Exact dimer ground states of the spin-1 sawtooth chain

Each cell n ∈ ℤ has spins aₙ and bₙ of length 1 (ħ = 1), in that order. With Tₙ = aₙ + bₙ,

H = D + λV, D = Σₙ 0.5 Tₙ², V = Σₙ aₙ₊₁·Tₙ.

Singlets on these dimers have energy 0. Bracket the range −λ₋ ≤ λ ≤ λ₊ in which no state is lower.

Bounds are rounded outwards (lower ones down, upper ones up). Percentages come from the printed bounds.

If C is a spin, or a sum of spins, outside a dimer of total spin T, and has length at most ℓ, then −r T²/2 ≤ C·T ≤ ℓ T²/2, with r = 1 for ℓ = ½ and ℓ + 1 otherwise, the triplet being the worst case. H ≥ 0 as long as each dimer's term in D pays for its terms in λV.

For λ > 0, the terms of V, grouped by dimer, obey aₙ₊₁·Tₙ ≥ −2 Tₙ²/2, so λ₊ ≥ 1/2. H is also the sum of the translates of

0.225 T₁² + 0.25 T₂² + 0.025 T₃² + λ[0.55 a₂·T₁ + 0.45 a₃·T₂],

which on a₁…b₃ first turns negative at |λ| = 0.6608 for total spin 0, 0.6534 for 1, 0.7113 for 2 and 0.9605 for 3 (and no sooner for any other), so λ₊ ≥ 0.653.

Any state with ⟨λV⟩ < 0 wins once |λ| > ⟨D⟩/|⟨V⟩|. Trial states that gained little or nothing are left out. As a product state that repeats every cell, couple b₁ with a₂ to a singlet, so that ⟨b₁·a₂⟩ = −2. Per cell this has ⟨D⟩ = 2 and ⟨V⟩ = −2, so λ₊ ≤ 1. The best state of a finite run, with singlets elsewhere, gives λ₊ ≤ 0.8239 on a₁…b₃ (total spin 1) and 0.7820 on a₁…b₄ (1). Matrix-product states of bond dimension χ give λ₊ ≤ 0.8275/1.1055 ≤ 0.7486 (χ = 4), 0.7573/1.0710 ≤ 0.7071 (χ = 8) and 0.7146/1.0130 ≤ 0.7055 (χ = 16). The shares printed above for a₁…b₃ are rounded, so its optimized bound below is higher. Sharing each term among its copies in a cluster, equally or optimally, gives these lower bounds on λ₊:

best cluster tried of each length | equal shares | optimized | short of 0.7055 by | time
a₁b₁a₂ | 0.4999 | 0.4999 | 29% | 0.02 s
a₁…b₂ | 0.4999 | 0.550 | 22% | 0.03 s
a₁…a₃ | 0.4999 | 0.649 | 8.0% | 0.04 s
a₁…b₃ | 0.549 | 0.655 | 7.2% | 0.08 s
a₁…a₄ | 0.4999 | 0.676 | 4.2% | 0.4 s
a₁…b₄ | 0.586 | 0.679 | 3.8% | 5 s

So 0.679 ≤ λ₊ ≤ 0.7055. The lower bound comes from the row a₁…b₄, and the upper from the state with χ = 16, by separate certificates that are not printed.

For λ < 0, the terms of −V, grouped by dimer, obey −aₙ₊₁·Tₙ ≥ −Tₙ²/2, so λ₋ ≥ 1.

As a product state that repeats every cell, point a₁, b₁ up. Per cell this has ⟨D⟩ = 3 and ⟨V⟩ = 2, so λ₋ ≤ 3/2. Finite runs give λ₋ ≤ 1.3861 on a₁…b₂ (total spin 1), 1.1798 on a₁…b₃ (1) and 1.1251 on a₁…b₄ (1). Matrix-product states give λ₋ ≤ 0.73123/0.66681 ≤ 1.0967 (χ = 8), 0.67908/0.62234 ≤ 1.0912 (χ = 16) and 0.65440/0.60127 ≤ 1.0884 (χ = 32). Clusters give these lower bounds on λ₋:

best cluster tried of each length | equal shares | optimized | short of 1.0884 by | time
a₁b₁a₂ | 0.9999 | 0.9999 | 8.1% | 0.02 s
b₁…a₃ | 0.9999 | 0.9999 | 8.1% | 0.02 s
a₁…a₃ | 0.9999 | 1.022 | 6.1% | 0.04 s
b₁…a₄ | 0.9999 | 1.022 | 6.1% | 0.07 s
a₁…a₄ | 0.9999 | 1.042 | 4.3% | 0.3 s
a₁…b₄ | 0.843 | 1.042 | 4.3% | 3 s

So 1.042 ≤ λ₋ ≤ 1.0884. The lower bound comes from the row a₁…a₄, and the upper from the state with χ = 32, by separate certificates that are not printed.